33 particles with the Riesz repulsion 1/r² in a periodic 3D cell

33 identical classical particles lie in a periodic cell of volume 33, which is the primitive cell of a bcc lattice. They and their images interact by v(r) = 1/r², in a uniform neutralizing background. Enclose e₀, the least value of the energy per particle e.

Bounds are rounded outwards (lower ones down, upper ones up). Gaps come from the printed bounds.

The edges are 3.5, 3.5, 3.5, and the wave exp(2πik·x) with indices (n₁ n₂ n₃) has k² = q/8.166, where q = n₁² + n₂² + n₃² + n₁n₂ + n₁n₃ + n₂n₃. Take Ewald's split v = s + w with s = ∫ exp(−τr²) dτ over τ > π, and let a hat denote the Fourier transform. Then e = b + ½ Σ s(r) + ½ Σ m ŵ(k). The first sum is over a particle's partners and images, averaged over particles, and the second over k ≠ 0, with m = |Σ exp(2πik·x)|²/1089. The constant is b = [−ŝ(0) − w(0)]/2 = −4.7124. Both sums are nonnegative, so e₀ ≥ −4.713.

A Bravais lattice fits if its reciprocal basis has integer indices with determinant ±33. The best found are:
basis | q | first three r (partners) | ½ Σ s | ½ Σ m ŵ | e, at most
(3 −2 −2) (3 1 −2) (1 −3 3) | 9, 9, 10 | 0.954 (2), 1.102 (2), 1.136 (2) | 0.115 | 0.098 | −4.499
(2 −1 2) (2 2 −1) (3 −2 −2) | 9, 9, 9 | 0.954 (2), 1.1 (4), 1.102 (2) | 0.1214 | 0.1044 | −4.486
(1 0 2) (3 −1 −3) (2 −4 1) | 7, 10, 11 | 0.956 (2), 1.073 (2), 1.087 (2) | 0.123 | 0.113 | −4.476
(1 0 2) (3 −3 0) (3 1 −3) | 7, 9, 10 | 0.954 (2), 1.025 (2), 1.102 (2) | 0.1314 | 0.1201 | −4.460
The best of 304 numerical descents is lower by 0.019. A particle's nearest partners average 8.3 at 1.00–1.16, 3.03 at 1.17–1.26, 0.24 at 1.27–1.28, 0.12 at 1.30, 0.24 at 1.33 and 0.12 at 1.36, and its verified energy gives e₀ ≤ −4.518.

Following Delsarte and Yudin, move a function g(x) = Σ g_k cos(2πk·x)/33 from the first sum to the second. Both stay nonnegative if g lies below s summed over images and g_k ≥ −ŵ(k), and the bound rises by [g₀ − g(0)]/2. Linear programs find g, and Taylor bounds on boxes prove the inequality. Gaps are relative to the 0.194 between b and the upper bound. Unused waves have g_k = 0, so their ½ Σ m ŵ is dropped, which is listed for the best trial on the same scale. The relaxed (dual) optimum can give an unused wave an impossible m ≤ −0.002, and the first with k² < 5.5 is named.
q up to | waves | lower bound | gap | dropped | violated | seconds
2 | 18 | −4.705 | 96% | 48% | m(2 0 −1) = −0.26 | 0.2
5 | 78 | −4.646 | 66% | 46% | m(3 −1 −1) = −0.41 | 0.3
9 | 176 | −4.628 | 57% | 26% | m(4 1 −2) = −0.051 | 0.4
19 | 530 | −4.543 | 13% | under 0.1% | m(5 0 −1) = −0.10 | 0.9
29 | 958 | −4.541 | 12% | under 0.1% | m(6 1 −3) = −0.011 | 2.9
39 | 1480 | −4.541 | 12% | under 0.1% | m(7 1 −4) = −0.036 | 4.7
So −4.541 ≤ e₀ ≤ −4.518.

Some waves of the best certificate, with m averaged over those related by symmetry (uncertified; 0 means zero within the solvers' tolerance):
indices | number | q | k | ŵ | ŵ + g_k | m, relaxed | m, trial
(1 0 0) | 12 | 1 | 0.350 | 3.41 | 3.51 | 0 | 2×10⁻⁵
(1 1 −1) | 6 | 2 | 0.495 | 1.36 | 1.39 | 0 | 2×10⁻⁵
(2 0 −1) | 24 | 3 | 0.606 | 0.667 | 0.647 | 0 | 0.0002
(2 0 0) | 12 | 4 | 0.700 | 0.356 | 0.316 | 0 | 0.00038
(2 1 −1) | 24 | 5 | 0.783 | 0.200 | 0.147 | 0 | 0.00083
(3 −1 −1) | 8 | 6 | 0.857 | 0.116 | 0.0643 | 0 | 0.0020
(3 0 −1) | 48 | 7 | 0.926 | 0.0689 | 0.0266 | 0 | 0.0034
(2 2 −2) | 6 | 8 | 0.990 | 0.0416 | 0.00071 | 0 | 0.049
(3 0 0) | 12 | 9 | 1.050 | 0.0254 | 8.1×10⁻⁵ | 0 | 0.0098
(3 1 −2) | 24 | 9 | 1.050 | 0.0254 | 0 | 0.045 | 0.082
(3 1 −1) | 24 | 10 | 1.107 | 0.0157 | 0 | 0.24 | 0.16
(4 −1 −1) | 24 | 11 | 1.161 | 0.00981 | 0 | 0.11 | 0.063
(4 0 −2) | 24 | 12 | 1.212 | 0.00616 | 0 | 0.12 | 0.092
(3 2 −2) | 24 | 13 | 1.262 | 0.00389 | 0 | 0.035 | 0.0039
(4 0 −1) | 48 | 13 | 1.262 | 0.00389 | 0.00026 | 0 | 0.038
Over all waves, and from unrounded values, the trial's ½ Σ (ŵ + g_k) m is 49% of the gap, with 10% from (3 0 −1), and its pairs' s − g is the rest.

The infinite fcc crystal has e = −4.537. That lies within the enclosure, so no frustration is proved.